Temple and Schur bounds for Fe₅ as a sulfide-bridged cubane with a dangling site

All 5 sites are Fe²⁺ (s = 2). H = Σ J Sᵢ·Sⱼ over 7 bonds (model values, cm⁻¹):
J = 60 on 4–5
J = 55 on 1–2, 2–3
J = 50 on 1–3, 1–4, 2–4, 3–4
Bound E(S), the lowest energy of total spin S, and find the ground state's spin.

Bounds are rounded outwards (lower ones down, upper ones up), and the squared elements w and the terms of Schur's sum are rounded up. Errors and differences come from the printed numbers.

With S(…) summing spins, H is H₀ = 50 S₁·S₃ + 55 S(1,3)·S₂ + 50 S(1,2,3,5)·S₄ plus V = 10 S₄·S₅. If S(1,3), S(1,2,3) and S(1,2,3,5) have spins a, b and c, H₀ has Kambe's levels ε = −2.5 a(a+1) + 27.5 b(b+1) − 25 c(c+1) + 25 S(S+1) − 615. Also 10 S₄·S₅ ≥ −10×2×(2 + 1) = −60.

By Weyl, a sector's nth level is at least its nth ε − 60; ρ is this bound for n = 2. Its first Kambe state has ⟨H⟩ = η ≥ E, where each bond of V adds J × projection factors × the dot product of the groups it joins. V's squared elements w to other states follow from 6j symbols, and only nonzero ones are listed. Temple gives E ≥ η − Σw/(ρ − η) if η < ρ. The Schur complement gives E ≥ L if L < ρ and Σ w/(ε − 60 − L) ≤ η − L.

S = 2, 65 multiplets: (a, b, c) = (4, 2, 4) at ε = −850, (3, 2, 4) at −830, (2, 2, 4) at −815, (1, 2, 4) at −805, …
  η = −850 + 10×(1/2)×(−10) = −900, and ρ = −890.
  To (4, 2, 3) at −650: w = 10²×9/7 < 128.6
  Temple: E ≥ −900 − 128.6/10 ≥ −912.860, worse than Weyl's −910.
  Schur: L = −900.675 works, as 128.6/190.675 ≤ 0.6745 ≤ 0.675.

S = 1, 45 multiplets: (a, b, c) = (3, 1, 3) at ε = −840, (2, 1, 3) at −825, (1, 1, 3) at −815, (4, 2, 3) at −750, …
  η = −840 + 10×(2/3)×(−8) = −2680/3, between −893.3334 and −893.3333, and ρ = −885.
  To (3, 1, 2) at −690: w = 10²×28/45 < 62.23
  Temple: E ≥ −893.3334 − 62.23/8.3333 ≥ −900.802, worse than Weyl's −900.
  Schur: L = −893.767 works, as 62.23/143.767 ≤ 0.4329 ≤ 0.4336.

Diagonalization certifies −900.58571 ≤ E(2) ≤ −900.58570. Errors from that upper end, relative to η − E ≈ −900 + 900.5857 = 0.5857, with Schur and Ritz keeping the lowest Kambe states exactly:
  Weyl: ≥ −910 (1607%)
  Temple: ≥ −912.860 (2096%)
  1 to 9 states: ≥ −900.675 (15%), ≤ −900 (100%)
  16 states: ≥ −900.58608 (0.065%), ≤ −900.5828 (0.50%)
Second-order perturbation theory, −900 − 128.6/200 ≈ −900.643, is too low by 9.8% of η − E.

For other spins Weyl gives E(3) ≥ −845 from (4, 3, 5), E(0) ≥ −840 from (2, 0, 2), E(4) ≥ −725 from (4, 4, 6), and no less for the rest. So S = 2 is lowest, by between −893.767 + 900.5857 = 6.8187 and −893.3333 + 900.58571 = 7.25241 cm⁻¹.